Is there a gap in a qubit chain with the move 001 ↔ 100?

Each site of an infinite chain has the states |0⟩, |1⟩, and H = Σhᵢ, where hᵢ acts on 3 consecutive sites as P₁ + P₂, with orthogonal projectors on
P₁: 2|001⟩ − 3|100⟩
P₂: |110⟩
Bound Δ, the infimum of the positive spectrum over all finite defects and domain walls between zero-energy states.

All bounds are rounded outwards (lower ones down, upper ones up).

The moves conserve the count N(1). Up to period 3, the repeating patterns on which no term acts are 0, 1 and 01.

Upper bounds. H maps a finite defect in such patterns only to other shapes and positions of it, and any positive level among these is at least Δ (z is the Bloch phase per step, tried at ±1). A search of hundreds of defects for low levels gave these examples:
- …111 00 111… only hops, in steps of 1. On it 13H = 26 − 6z − 6z⁻¹. At z = 1 this is 14/13.
- …000 1 000… only hops, in steps of 2. On it 13H = 13 − 6z − 6z⁻¹. At z = 1 this is 1/13.
- …000 10 111… reaches more than 1000 shapes. Keeping 3, 10, 40, 200, 1000 of them, always adding the narrowest neighbour (widths up to 5, 8, 11, 14, 18), and minimizing ⟨H²⟩/⟨H⟩, which ignores zero modes, gives Δ ≤ 0.433, 0.187, 0.0714, 0.0380, 0.0281.

On 4 sites, h₁+h₂ splits the strings on which it acts into connected classes:
0001 0100 (and 1 more with this spectrum): [[4,−6], [−6,9]]/13, eigenvalues 0, 1
0011 1001 1100: [[4,−6,0], [−6,13,−6], [0,−6,22]]/13, characteristic polynomial (x − 1)(169x² − 338x + 16), eigenvalues (13 − 3√17)/13, 1, (13 + 3√17)/13
0110 (and 2 more with this spectrum): 1

On 5 sites, h₁+h₂+h₃ has these classes:
00001 00100 10000 (and 1 more with this spectrum): [[4,−6,0], [−6,13,−6], [0,−6,9]]/13, eigenvalues 0, 7/13, 19/13
00010 01000: [[4,−6], [−6,9]]/13, eigenvalues 0, 1
00011 01001 01100: [[4,−6,0], [−6,13,−6], [0,−6,22]]/13, characteristic polynomial (x − 1)(169x² − 338x + 16), eigenvalues (13 − 3√17)/13, 1, (13 + 3√17)/13
00110 10010 11000: [[17,−6,0], [−6,13,−6], [0,−6,22]]/13, eigenvalues 7/13, 19/13, 2
00111 10011 11001 11100: [[4,−6,0,0], [−6,13,−6,0], [0,−6,26,−6], [0,0,−6,22]]/13, characteristic polynomial (x − 1)(169x³ − 676x² + 656x − 32), eigenvalues 0.0515, 1, 1.51, 2.44
01101 (and 6 more with this spectrum): 1

Lower bounds. Let εₘ be the least nonzero level of m consecutive terms with open ends. Terms more than 2 apart commute, so their products are ≥ 0, and ‖h‖ ≤ 1. Squaring the block and adding its translates, as Knabe did, then gives Δ ≥ (mεₘ − 2²)/(m − 2), which no length below makes positive. A semidefinite program also looks for a γ for which H² − γH splits into positive m-term pieces and positive distant products, so Δ ≥ γ.
m | largest matrix | εₘ ≥ | in the class of | unknowns in the program | γ | seconds
3 | 4 | 0.0485 | 00011 | 11 | fails (≈ −0.27) | 0.02
4 | 6 | 0.0173 | 001011 | 36 | fails (≈ −0.0078) | 0.03
5 | 10 | 0.0173 | 0001011 | 108 | none | 0.06
6 | 15 | 0.00686 | 00101011 | 302 | none | 0.1
7 | 21 | 0.00686 | 000101011 | 840 | none | 0.3
8 | 35 | 0.00286 | 0010101011 | 2324 | none | 3
9 | 56 | 0.00286 | 00010101011 | 6486 | none | 33

So Δ ≤ 0.0281, and none of these lower bounds is positive.